Freezing one spin at a time: a lower bound for an acyclic C₉H₁₁ cation in the Hubbard model

The neutral parent is C₉H₁₁, with the SMILES [CH2]C(=CC=C)C(=C)C=C. Its nine carbons, numbered in that order, have one π orbital each, and the eight bonds are 1–2–3–4–5, 6–7, 8–9, 2–6 and 6–8. The Hamiltonian is H = −t Σ hᵢⱼ + U Σ nᵢ↑nᵢ↓, where hᵢⱼ = Σσ (c†ᵢσ cⱼσ + h.c.) hops along a bond. Here t = 1 and U = 1, so energies are in units of t.

We bound E₀, the lowest energy of this finite lattice model with eight π electrons, from below using only 9×9 matrices.

Bounds are rounded outwards (lower ones down, upper ones up), unless marked “about”. Gaps and percentages come from the printed numbers.

The Hückel levels are ±2.112, ±1.496, ±1, ±0.548 and 0, so eight free electrons close a shell below a gap of 0.548. Minimizing the one-body part and the interaction separately gives about −10.31. From above, the best determinant found gives −8.4886 and a Lanczos vector of spin 0 over 15,876 determinants gives E₀ ≤ −8.6763, a correlation energy of 0.1877.

Every multiplet has a state with four electrons of each spin. Write H = H↑ + H↓, where H↑ has the up spins' one-body terms and half of the interaction. The down electrons don't move in H↑ (a Falicov–Kimball model), so its minimum is found by freezing them on four atoms, raising those by 0.5, and filling the lowest four levels. H↓ has the same minimum. There are 126 patterns, and all were bounded in interval arithmetic in 0.01 s. These are the lowest eight and the highest two. A bond is cut if just one of its ends holds a frozen electron.

frozen on | equivalent patterns | bonds cut | moving electrons there | energy ≥
{1, 3, 5, 9} | 1 | 5 | 1.14 | −4.4983
{1, 3, 5, 6} | 1 | 7 | 1.19 | −4.4847
{1, 3, 5, 8} | 1 | 6 | 1.19 | −4.4845
{1, 3, 5, 7} | 1 | 5 | 1.20 | −4.4830
{1, 5, 6, 9} | 1 | 6 | 1.22 | −4.4396
{3, 5, 7, 8} | 1 | 6 | 1.22 | −4.4394
{1, 2, 3, 5} | 1 | 3 | 1.37 | −4.4389
{1, 3, 6, 9} | 1 | 7 | 1.24 | −4.4362
{2, 6, 8, 9} | 1 | 3 | 1.79 | −4.2085
{6, 7, 8, 9} | 1 | 1 | 1.96 | −4.1655

With {1, 3, 5, 9} frozen, the filled levels are −2.021, −1.310, −0.781 and −0.387, and the next is 0.500. Before rounding, the filled levels add up to the table's first energy, so E₀ ≥ 2×(−4.4983) = −8.9966. That closes 80% of the distance from −10.31 to the upper bound and leaves 171% of the correlation energy.

Nothing yet makes the frozen and the moving electrons share one density, as the two spins do at Sᶻ = 0 in any multiplet. Adding Σ wᵢ(nᵢ↑ − nᵢ↓) to H↑ and subtracting it from H↓ leaves H unchanged, and keeps the halves mirror images. A moving electron now pays wᵢ and a frozen one −wᵢ. The table gives densities per spin and atom for the pattern above, each rounded on its own, and tuned values of w, with w₁ = 0.

atom | frozen | moving | trial state | w
1 | 1 | 0.25 | 0.36 | 0
2 | 0 | 0.58 | 0.47 | 0.09
3 | 1 | 0.28 | 0.35 | 0.02
4 | 0 | 0.60 | 0.47 | 0.09
5 | 1 | 0.26 | 0.36 | 0.01
6 | 0 | 0.48 | 0.50 | 0.08
7 | 0 | 0.60 | 0.49 | 0.06
8 | 0 | 0.60 | 0.50 | 0.08
9 | 1 | 0.35 | 0.50 | 0.07

lowest patterns now | bonds cut | filled levels' sum ≥ | Σw over the pattern | energy ≥
{2, 4, 7, 8} | 8 | −4.0487 | 0.32 | −4.3687
{2, 3, 4, 8} | 5 | −4.0879 | 0.28 | −4.3679
{2, 3, 4, 9} | 4 | −4.0978 | 0.27 | −4.3678
{2, 5, 7, 8} | 7 | −4.1270 | 0.24 | −4.3670
{2, 3, 4, 7} | 4 | −4.1056 | 0.26 | −4.3656
{2, 3, 5, 8} | 6 | −4.1653 | 0.2 | −4.3653

So E₀ ≥ 2×(−4.3687) = −8.7374, and the gap shrinks by 81%, to 33% of the correlation energy. For other U and electron numbers N the same steps give:

U | N | a lowest pattern at w = 0 | bonds cut | E₀ ≥ | with tuned w | E₀ ≤ (determinant)
−4 | 8 | {2, 4, 7, 8} | 8 | −21.383 | −21.110 | −19.723
0.5 | 8 | {1, 3, 5, 9} | 5 | −9.610 | −9.472 | −9.398
2 | 8 | {1, 3, 5, 9} | 5 | −8.010 | −7.588 | −6.726
4 | 8 | {1, 3, 5, 9} | 5 | −6.717 | −6.160 | −4.547
8 | 8 | {1, 3, 5, 9} | 5 | −5.452 | −4.845 | −3.004
16 | 8 | {1, 3, 5, 9} | 5 | −4.544 | −4.062 | −2.375
1 | 6 | {1, 7, 9} | 3 | −8.709 | −8.306 | −8.118
1 | 10 | {2, 4, 6, 7, 8} | 5 | −7.997 | −7.738 | −7.488